Ground state of 6 particles with the Coulomb repulsion 1/r on a spherical cap

6 identical classical particles lie on the part z ≥ −1/2 of the sphere ρ² + z² = 1 (ρ is the distance from the z axis). Each of the 15 pairs adds v = 1/r, with r the straight-line distance. Enclose the lowest energy E₀ over all configurations.

Bounds, including the cost of any other n, are rounded outwards (lower ones down, upper ones up). Gaps come from the printed bounds.

The tangent in r² at r = 1.55 gives v ≥ 0.96774 − 0.13427r² (rounded outwards). All points lie in a ball of squared radius 1, so Σ_pairs r² ≤ 36, and E₀ ≥ 9.682. A regular 6-gon at ρ = 1 has the distances 1, 1.732, 2. Unrounded, they give v = 1.000, 0.5774, 0.5000, so E₀ ≤ 10.965.

The best of 600 numerical descents (point group C3v), with its particles grouped by place on the meridian, and with distances and energies from the unrounded positions:
particles | ρ | z | azimuths φ (°) | nearest r | Σv within
3 | 0.816 | 0.579 | 0 120 240 | 1.368 | 2.12370
3 | 0.866 | −0.5 | 60 180 300 | 1.368 | 2.00000
Pairs between rows add 5.88655. The total, verified and rounded up, gives E₀ ≤ 10.01025.

Let K(x, x′) = Σ_m K_m(s, s′) cos m(φ − φ′), s being the place on the meridian. If each K_m is a positive semidefinite form in a few functions of s, then Σ_ij K, with i = j included, is a sum of squares. Subtracting it and sharing the one-body terms among the pairs gives E₀ ≥ 15 min [v − 2K(x, x′) + W(x) + W(x′)] with W = −K(x, x)/5. With functions adapted to the trial configuration above, a semidefinite program picks K at sampled positions, and the minimum is then bounded rigorously on small cells that cover all positions. Its dual, the relaxed optimum, is a pair distribution that no configuration need have. The table gives its (uncertified) particle count and mean z in zones cut midway between the rows above. Gaps are relative to 6a|v′(a)| = 4.38, with a = 1.37 the median nearest distance.
functions for m = 0, 1, … | relaxed optimum | lower bound | gap | seconds
3 1 | 1.87 at 0.83, 4.13 at −0.43 | 9.665 | 7.9% | 6.3
3 2 1 | 2.23 at 0.69, 3.77 at −0.42 | 9.9702 | 0.91% | 6.0
5 3 2 1 1 | 2.97 at 0.59, 3.03 at −0.5 | 10.00968 | 0.013% | 7.2

Of the best kernel's gap of 0.00057 (with shares from unrounded values), 47% is the trial's Σ_ij K, led by m = 3 (32%) and m = 0 (15%). Passing from sampled positions to whole cells loses 38%, and the rest is pairs above the minimum.

The number n of particles with z > cos(23π/48) ≈ 0.065 is 3 in the trial and 2.97 in the best kernel's relaxed optimum. Once n is fixed, pairs with two, one or no particles there can have separate minima. For n = 3 a new kernel gives 3 × 0.67458862 + 9 × 0.66834676 + 3 × 0.65701832 ≥ 10.00994. One more kernel is made for n = 0 to 2 together and one for n = 4 to 6 together (21 s in all), and each n takes the best bound from any kernel, the earlier ones included:
n | E, at least
0 | 10.07169
1 | 10.05719
2 | 10.02953
3 | 10.00994
4 | 10.08842
5 | 10.19181
6 | 10.24496
Every ground state thus has n = 3, and any other n costs at least 0.019 more. In all, 10.00994 ≤ E₀ ≤ 10.01025, a gap of 0.0071% against the tangent's 7.5%.